Size consistency of a 2-RDM bound: 4 electrons in 4 orbitals of triplet cyanonitrene with its N1–C–N3 angle at 180°, far from the out-of-plane π and unpaired electrons of the radical CN=[N] with its C–H6 bond stretched to 1.90 Å

A. Triplet cyanonitrene (CN₂, SMILES N#C[N], with its heavy atoms numbered from the left), with its N1–C–N3 angle set to 180°. It lies along y. Bond lengths in Å: N1–C, C–N3 1.21. We keep 4 electrons in 4 localized ROHF/cc-pVDZ orbitals of the triplet, and freeze the other 16. Filled in the mean field: 1 = πx(N1–C–N3). Half filled: 2 = px(N1) − px(N3), 3 = pz(N1) − pz(N3). Empty: 4 = πx*(N1–C–N3).

B. The radical CH₃N₂ (SMILES CN=[N], with its heavy atoms numbered from the left), with its C–H6 bond stretched from 1.09 to 1.90 Å. Bond lengths in Å: N2–N3 1.17. We keep 3 electrons in 3 localized ROHF/6-31G* orbitals of the doublet, and freeze the other 20. Filled in the mean field: 5 = π(N2–N3). Half filled: 6 = π*(N2–N3). Empty: 7 = π*′(N2–N3).

H = Σ h_pq E_pq + ½ Σ (pq|rs)(E_pq E_rs − δ_qr E_ps), where E_pq = a_p†a_q + b_p†b_q, and a and b annihilate up and down electrons. Our bounds are for this finite model, defined by these rounded integrals, with h_pq = h_qp, (pq|rs) = (qp|rs) = (rs|pq) and all others zero. All energies are in millihartree.
h11 = −1763, h22 = −1571, h33 = −1653, h44 = −1284, h55 = −1567, h66 = −1301, h77 = −1195, h14 = 26, h56 = 1, h57 = 39, h67 = 1
(11|11) = 450, (11|22) = 416, (11|33) = 391, (11|44) = 468, (22|22) = 453, (22|33) = 418, (22|44) = 435, (33|33) = 453, (33|44) = 411, (44|44) = 505, (55|55) = 548, (55|66) = 471, (55|77) = 550, (66|66) = 548, (66|77) = 508, (77|77) = 590
(12|12) = 142, (13|13) = 11, (14|14) = 101, (23|23) = 18, (24|24) = 122, (34|34) = 9, (56|56) = 15, (57|57) = 166, (67|67) = 22
(11|14) = −38, (22|14) = 46, (33|14) = 33, (44|14) = −40, (55|57) = 20, (55|67) = 1, (66|56) = −1, (66|57) = −63, (77|57) = −12
(12|24) = 123, (13|34) = 8, (56|57) = 2, (56|67) = −8

A and B are so far apart that they don't interact, but we treat them as one system, with one electron removed, so N = 6. Does the error of a lower bound add over the two, and how cheaply can we bound the energy E of the lowest triplet to within 0.7, using no density matrix that covers a whole molecule? The variational 2-RDM (two-electron reduced density matrix) lower bound, or bootstrap, is a semidefinite program. Its unknowns are the one- and two-body moments (expectation values), and it minimizes ⟨H⟩ under conditions that the true state meets. The moments that it finds, the minimizer, need not be those of any state. They can be taken real, and averaged over spin rotations, the changes of orbitals' signs that leave H unchanged and a common phase of A's orbitals. For an open shell, averaging over rotations makes the program smaller but the bound weaker. We start with the sum rules ⟨N⟩ = 6, ⟨E_pq N⟩ = 6⟨E_pq⟩ and ⟨S²⟩ = 2, and with ⟨O†O⟩ ≥ 0 for every O that removes two electrons (the P condition), adds two (Q) or moves one (G). At each step we try further conditions, going on to larger ones, up to a limit, if none gains much. We shortlist them by their results, and from that list keep the cheapest that meets the target, or else the cheapest that gains at least half as much as the best.

For orbital 1, say, α1 = a1†a1, β1 = b1†b1, α1′ = 1 − α1, n1 = E11, m1 = 2 − n1, q1 = n1 − 1, S1 is its spin, and z1, s1 and d1 project on zero, single and double occupation. A configuration lists the number of electrons in each orbital. The upper bound comes from a trial state, here the lowest triplet eigenvector, at −7115.32. Its main configurations, with their weights rounded down, are 2110200 88.9%, 1111200 4.6%, 2110002 3.3%, 2110101 1.5%, 0112200 1.2%, 1111002 0.17%. Numbers are computed in floating point unless they are called proved. Proved bounds are rounded outwards. Unproved energies and gains can be off by 1 in their last digit, as we round them so that they add up. Working uses the printed numbers, an expectation value given without working uses the unrounded moments, and a 0 may be a small number rounded.

The best way to share the electrons is A with 4 electrons and spin 1, at −4485.95, and B with 2 electrons and spin 0, at −2629.37. On each alone, P, Q and G leave gaps of 3.69 and 0.00, which add up to 3.69. H has no terms that link A and B, so equally good minimizers can differ in the moments that do, and a difference or violation there may cost no energy.

Step 1. P, Q and G give −7162.58, which leaves a gap of 47.26. We show a few of the moments, rounded, in units of 10⁻³. We mostly pick ones that differ a lot from the trial state's, or that a test below depends on.
moment | meaning | trial state | minimizer
n6 | electrons in π*(N2–N3) of B | 1 | 328
q2 | excess electrons in orbital 2 | 0 | −201
s2 | orbital 2 singly occupied | 1000 | 783
m5n6 | holes in π(N2–N3) of B times electrons in π*(N2–N3) of B | 2 | 166
m5n7 | holes in π(N2–N3) of B times electrons in π*′(N2–N3) of B | 158 | 182
q2q3 | excess electrons in orbital 2 times excess electrons in orbital 3 | 0 | −79
E21² | a pair from πx(N1–C–N3) of A to orbital 2 | 0 | −177
Against the trial state, the minimizer changes the terms of H that move no electrons by −27.8. Among the others, it saves most on moving a pair from πx(N1–C–N3) of A to orbital 2 (−25.1).

From the trial state to the minimizer, A's mean number of electrons goes 4.0000 → 3.6636, its variance 0.0000 → 0.0155 and its squared spin 2.0000 → 1.5413. A's energy changes by +108.77, and B's by −156.03.

At each step we separately build a bound on each molecule's own energy, and may reserve a numbered test for one of them, even if other kinds of test promise more. To find the other numbered tests, we scan thousands of simple inequalities at the minimizer, and pick a few that it breaks, favouring short ones with a large estimated gain.

(1) X = n6 + n7 − m5, the electrons in molecule B less 2, takes integer values, so X² ≥ X.
⟨X⟩ = ⟨n6 + n7 − m5⟩ = 328 + 143 − 135 = 336
⟨X²⟩ = ⟨m5 + n6 + n7 + 2 z5 + 2 d6 + 2 d7 − 2 m5n6 − 2 m5n7 + 2 n6n7⟩ = 135 + 328 + 143 + 2(61) + 2(2) + 2(46) − 2(166) − 2(182) + 2(1) = 130
⟨½X(X − 1)⟩ = ½(130) − ½(336) = −103, which is impossible. The trial state gives 0.

(2) An odd number of electrons in π(N2–N3) of B and π*′(N2–N3) of B leaves a net spin. With Y = m5 − 2 n6 − n7 + 1 and T = S5 + S7, Y + 2Tz is odd, so its square is at least 1, and averaging over rotations gives 3Y² + 4T² ≥ 3.
⟨Y²⟩ = ⟨1 + 3 m5 − n7 + 2 z5 + 8 d6 + 2 d7 − 4 m5n6 − 2 m5n7 + 4 n6n7⟩ = 1000 + 3(135) − 143 + 2(61) + 8(2) + 2(46) − 4(166) − 2(182) + 4(1) = 468
⟨T²⟩ = ⟨¾ s5 + ¾ s7 + 2 S5·S7⟩ = ¾(13) + ¾(51) + 2(−6) = 36
⟨3Y² + 4T² − 3⟩ = 3(468) + 4(36) − 3000 = −1452, which is impossible. The trial state gives 0.

(3) Let F be the part of H on molecule A.
Diagonalizing it for each number of electrons and spin that can occur there, and rounding down to eighths, shows that F is at least: (0, 0) 0, (1, ½) −1764.5, (2, 0) −3133.375, (2, 1) −3065, (3, ½) −4005.375, (3, 3/2) −3934.25, (4, 0) −4444.625, (4, 1) −4486, (4, 2) −4135, (5, ½) −4496.375, (5, 3/2) −4174.375, (6, 0) −4084.125, (6, 1) −3777.625, (7, ½) −2949, (8, 0) −1331.
With X = n1 + n2 + n3 + n4 − 4, it follows that F ≥ L = −4486.375 − 481 X. This is a subsystem constraint.
As plain numbers, the minimizer has ⟨F⟩ = −4377.17 and ⟨X⟩ = −0.3364, so ⟨F − L⟩ = −4377.17 + 4486.375 + 481(−0.3364) ≈ −52.6, which is impossible. The trial state gives 0.43.

Erdahl's T1 condition is ⟨O†O + OO†⟩ ≥ 0 for any sum O of products of three annihilators. The three-body terms cancel. T2 is like T1, but for products of a creator followed by two annihilators. Braces limit O to some orbitals. Three sets in braces give the orbitals for each of O's three factors. Doublet or quartet limits O to that spin. We can ask that a few orbitals have a positive reduced density matrix, with only the electron numbers and spins that the other orbitals can complete. Its higher moments are new unknowns, shared with any other condition on those orbitals.
A condition's cost is its number of Lagrange multipliers: one for an equation or inequality, and r(r + 1)/2 for each spin block with r rows, which makes 3724 for P, Q and G. Its least eigenvalue is that of its matrix at the current minimizer, in the moments' units, with a row for each distinct product of operators. Its gain is the rise in the bound when we add it and solve again. A density matrix has a row for each allowed state. Higher moments are chosen to make the least eigenvalue as large as possible, even where kept conditions share them.
We usually include T1 or T2 on one whole molecule, drawn at random. To search for good orbitals for another condition, we estimate the gains of many choices, solve with up to three of the most promising, and list the best. Other candidates may just take the orbitals of a numbered test. In all we solve with 14 conditions, and list 10.
condition | cost | least eigenvalue | gain
(1) alone | 1 | – | 40.77
(3) alone | 1 | – | 43.43
T1 on {5}{6}{7} | 4 | −42 | 10.70
(1) for every choice of orbitals | 35 | – | 40.77
T1 on {5,6,7} | 37 | −44 | 12.17
density matrix of {1,2,4} | 104 | −2.1 | 9.65
(2) for every choice of orbitals | 105 | – | 31.13
doublet T2 on {1,2,4} | 378 | −22 | 3.53
quartet T1 | 630 | −25 | 8.10
T2 on {1,2,3,4} | 2380 | −29 | 7.18
We keep (3) alone, and the gap falls to 3.83.

Step 2. The unit is now 10⁻⁴.
moment | meaning | trial state | minimizer
m1 | holes in πx(N1–C–N3) of A | 747 | 2360
s2 | orbital 2 singly occupied | 10000 | 9139
m5n6 | holes in π(N2–N3) of B times electrons in π*(N2–N3) of B | 18 | 511
m5n7 | holes in π(N2–N3) of B times electrons in π*′(N2–N3) of B | 1583 | 1704
E41² | a pair from πx(N1–C–N3) of A to πx*(N1–C–N3) of A | −2201 | −3403

A's mean number of electrons goes 4.0000 → 3.8862, its variance 0.0000 → 0.0130 and its squared spin 2.0000 → 1.9135. A's energy changes by +54.29, and B's by −58.12.

(4) This tests the spins and occupations of molecule B with the T1 operators u = b5a6a7, v = a5a6b7 and w = a5b5a6, writing (u,v) for ⟨u†v + vu†⟩.
(u,u) = ⟨β5α6α7 + β5′α6′α7′⟩ = ⟨½ m5 − ¼ m5n6 − ¼ m5n7 + ¼ n6n7 − ⅓ S5·S6 − ⅓ S5·S7 + ⅓ S6·S7⟩ = ½(957) − ¼(511) − ¼(1704) + ¼(2) − ⅓(48) − ⅓(−105) + ⅓(−1) ≈ −56, which is already impossible
(v,v) = ⟨α5α6β7 + α5′α6′β7′⟩ = ⟨½ m5 − ¼ m5n6 − ¼ m5n7 + ¼ n6n7 + ⅓ S5·S6 − ⅓ S5·S7 − ⅓ S6·S7⟩ = ½(957) − ¼(511) − ¼(1704) + ¼(2) + ⅓(48) − ⅓(−105) − ⅓(−1) ≈ −23.4, which is already impossible
(w,w) = ⟨α5β5α6 + α5′β5′α6′⟩ = ⟨½ n6 + z5 − ½ m5n6⟩ = ½(870) + 402 − ½(511) = 581.5
(u,v) = ⟨−a5†b7†b5a7⟩ = ⟨⅔ S5·S7⟩ = ⅔(−105) = −70
(u,w) = ⟨−a7†a5β5′ + a7†a5α6⟩ = ⟨−½ E75m5 + ⅙ E75n6 − ⅙ E65E76⟩ = −½(335) + ⅙(1) − ⅙(42) ≈ −174
(v,w) = ⟨b7†b5α5′ − b7†b5α6⟩ = ⟨½ E75m5 − ⅓ E75n6 − ⅙ E65E76⟩ = ½(335) − ⅓(1) − ⅙(42) ≈ 160
For O = 6u + 4v + w, (O,O) = 36(−56) + 16(−23.4) + 581.5 + 48(−70) + 12(−174) + 8(160) ≈ −5977, which is impossible. The trial state gives 3.9.

(5) An odd number of electrons in molecule B leaves a net spin. With Y = m5 − n6 − n7 + 1 and T = S5 − S6 + S7, Y + 2Tz is odd, so 3Y² + 4T² ≥ 3.
⟨Y²⟩ = ⟨1 + 3 m5 − n6 − n7 + 2 z5 + 2 d6 + 2 d7 − 2 m5n6 − 2 m5n7 + 2 n6n7⟩ = 10000 + 3(957) − 870 − 1225 + 2(402) + 2(14) + 2(400) − 2(511) − 2(1704) + 2(2) = 7982
⟨T²⟩ = ⟨¾ s5 + ¾ s6 + ¾ s7 − 2 S5·S6 + 2 S5·S7 − 2 S6·S7⟩ = ¾(154) + ¾(841) + ¾(425) − 2(48) + 2(−105) − 2(−1) = 761
⟨3Y² + 4T² − 3⟩ = 3(7982) + 4(761) − 30000 = −3010, which is impossible. The trial state gives 3.6.

We solve with 15 conditions, and list 11.
condition | cost | least eigenvalue | gain
(4) alone | 1 | – | 3.28
(1) alone | 1 | – | 3.40
(5) alone | 1 | – | 2.04
T1 on {5}{6}{7} | 4 | −145 | 3.35
T1 on {5}{6}{5,7} | 7 | −152 | 3.36
doublet T2 on {5}†{6}{5,7} | 10 | −66 | 0.08
T1 on {5,6,7} | 37 | −160 | 3.39
density matrix of {1,5,7} | 104 | −9.3 | 0.47
(5) for every choice of orbitals | 105 | – | 2.13
T2 on {5,6,7} | 423 | −71 | 0.26
quartet T1 | 630 | −94 | 1.94
We keep (1) alone, and the gap falls to 0.43.

In place of our additions, the density matrices of {1,2,3,4} and {5,6,7} would treat each molecule exactly, cost 982 and leave 0.00. Since H conserves A's number of electrons, we could also fix it with further sum rules, and take the least of the bounds for all possible numbers. For those nearest the trial state's, P, Q and G alone then give −7008.58 for 3, −7121.33 for 4 and −6071.10 for 5.

T2′ extends T2 by letting each of its two squares add its own single annihilators, on any of the same orbitals, to O.
Our two additions cost 2, and meet the target. Leaving out each addition in turn would lose 6.06 and 3.40. For comparison, P, Q and G would leave 27.91 with all of T1 at a cost of 6958, or 35.87 with all of T2′ at a cost of 74781.

For the member of the multiplet with Sz = S, which S₊ annihilates, instead of the average over rotations, P, Q and G alone would cost 10675 and leave an energy gap of 34.26.

For the conditions that we kept, the Lagrange multipliers write H as a constant plus terms with nonnegative expectation values (a sum-of-squares certificate, too long to print). Rounding them and the trial state, checking in exact arithmetic and rounding the result outwards proves −7115.76 ≤ E ≤ −7115.31.
Evaluating the certificate in the trial state shows where the remaining gap is, rounded so as to add up: 0.43 in (3). The other conditions have under 0.01 each.